6 to 69 fermions held together by a power-law potential

N identical fermions move in the three-dimensional continuum at zero total momentum, with H = Σpᵢ²/2m + Σv(rᵢⱼ) over all pairs and v(r) = √r. Units are ħ = m = 1. They have two spin states. Bound the bottom E of the spectrum when these hold 3 + 3, 4 + 4, 7 + 6 or 35 + 34 particles.

Bounds are rounded outwards (lower ones down, upper ones up), with each boson energy in the summary rounded up. Gaps come from the printed numbers.

Pairs. At zero total momentum H is the sum over pairs of ap² + v with a = 2/N (Hall–Post), so an even pair is above that operator's lowest even level, and an odd pair above its lowest odd one. Even pairs outnumber odd ones by at most Σ(column − row) over the Young diagram whose columns are the spin populations.
Stars. H is also half the sum, over each choice of a central particle, of the others moving independently around it in ap² + v with a = 1/(N − 1) (Lévy-Leblond). They must fill its levels by Pauli's rule. Let Fₙ be the sum of the lowest n states; labels such as 1p count the levels within a partial wave. A spin state with n particles then contributes [(N − n)Fₙ + nFₙ₋₁]/2.
Upper bounds come from determinants of oscillator orbitals, the lowest being exp(−r²/2s), filled in the order x, y, z, xx, xy, xz, yy, …. With Q quanta, their internal kinetic energy is (Q + (3/2)(N − 1))/2s, and their potential energy is a sum of Talmi integrals Iₖ, the means of v in the densities r²ᵏ exp(−r²/2s). As v is concave in r², any tangent α + λr² lies above it, and that solvable problem bounds E from the same side (envelope theory).

N = 3 + 3. At a = 1/3 the even and odd levels are at least 1.471 and 1.846. The diagram gives −3, so at least 9 of the 15 pairs are odd, and E ≥ 6 × 1.471 + 9 × 1.846 ≥ 25.44. At a = 1/5 the lowest states are at or above 1.328 (1s) and 1.667 (1p ×3), so E ≥ 3 F₃ + 3 F₂ = 3 × 4.662 + 3 × 2.995 ≥ 22.97. The determinant has Q = 4 and ⟨H⟩ = 5.75/s + 5I₀ + 8I₁ + 2I₂. At s = 1.08, I₀, I₁, … ≈ 1.257, 1.467, 1.613, so ⟨H⟩ ≈ 5.324 + 21.247 and E ≤ 26.58. The tangent at r = 2.19 has α ≈ 1.110 and λ ≈ 0.07714, so E ≤ 15α + 11.5√(12λ) ≤ 27.72.

N = 4 + 4. At a = 1/4 the even and odd levels are at least 1.389 and 1.743. The diagram gives −8, so at least 18 of the 28 pairs are odd, and E ≥ 10 × 1.389 + 18 × 1.743 ≥ 45.26. At a = 1/7 the lowest states are at or above 1.242 (1s) and 1.558 (1p ×3), so E ≥ 4 F₄ + 4 F₃ = 4 × 5.916 + 4 × 4.358 ≥ 41.09. The determinant has Q = 6 and ⟨H⟩ = 8.25/s + (31/4)I₀ + (33/2)I₁ + (15/4)I₂. At s = 0.871, I₀, I₁, … ≈ 1.1914, 1.3900, 1.5290, so ⟨H⟩ ≈ 9.472 + 37.902 and E ≤ 47.38. The tangent at r = 1.98 has α ≈ 1.055344 and λ ≈ 0.08973094, so E ≤ 28α + 16.5√(16λ) ≤ 49.33.

N = 7 + 6. At a = 2/13 the even and odd levels are at least 1.260 and 1.582. The diagram gives −30, so at least 54 of the 78 pairs are odd, and E ≥ 24 × 1.260 + 54 × 1.582 ≥ 115.6. At a = 1/12 the lowest states are at or above 1.115 (1s), 1.399 (1p ×3), 1.551 (2s) and 1.616 (1d ×5), so E ≥ 3 F₇ + 7 F₆ + 3 F₅ = 3 × 10.095 + 7 × 8.479 + 3 × 6.863 ≥ 110.2. The determinant has Q = 16 and ⟨H⟩ = 17/s + (995/64)I₀ + (721/16)I₁ − (95/32)I₂ + (265/16)I₃ + (243/64)I₄. At s = 0.661, I₀, I₁, … ≈ 1.112, 1.297, 1.427, 1.529, 1.614, so ⟨H⟩ ≈ 25.7 + 103.0 and E ≤ 128.7. The tangent at r = 1.9 has α ≈ 1.034 and λ ≈ 0.09546, so E ≤ 78α + 34√(26λ) ≤ 134.3.

N = 35 + 34. At a = 2/69 the even and odd levels are at least 0.903 and 1.133. The diagram gives −1122, so at least 1734 of the 2346 pairs are odd, and E ≥ 612 × 0.903 + 1734 × 1.133 ≥ 2517. At a = 1/68 the lowest states are at or above 0.788 (1s), 0.989 (1p ×3), 1.096 (2s), 1.142 (1d ×5), 1.227 (2p ×3), 1.270 (1f ×7), 1.312 (3s), 1.341 (2d ×5) and 1.381 (1g ×9), so E ≥ 17 F₃₅ + 35 F₃₄ + 17 F₃₃ = 17 × 43.578 + 35 × 42.197 + 17 × 40.816 ≥ 2911. The determinant has Q = 206 and ⟨H⟩ ≈ 154/s + 3859.3 s^(1/4). At s = 0.23, ⟨H⟩ ≈ 670 + 2673 and E ≤ 3343. The tangent at r = 1.42 has α ≈ 0.8937 and λ ≈ 0.1477, so E ≤ 2346α + 308√(138λ) ≤ 3488.

Summary. The first bound puts every pair in the even level. The gap is between the best lower bound and the upper one, relative to the trial state's kinetic energy.
N | no Pauli rule | parity | stars | upper bound | gap
3 + 3 | 22.06 | 25.44 | 22.97 | 26.58 | 21% (parity)
4 + 4 | 38.89 | 45.26 | 41.09 | 47.38 | 22% (parity)
7 + 6 | 98.2 | 115.6 | 110.2 | 128.7 | 51% (parity)
35 + 34 | 2118 | 2517 | 2911 | 3343 | 64% (stars)
Subtracting the energy of a Gaussian state of as many bosons proves that antisymmetry costs at least 25.44 − 22.18 = 3.26 for N = 6, 45.26 − 39.08 = 6.18 for N = 8, 115.6 − 98.8 = 16.8 for N = 13 and 2911 − 2128 = 783 for N = 69.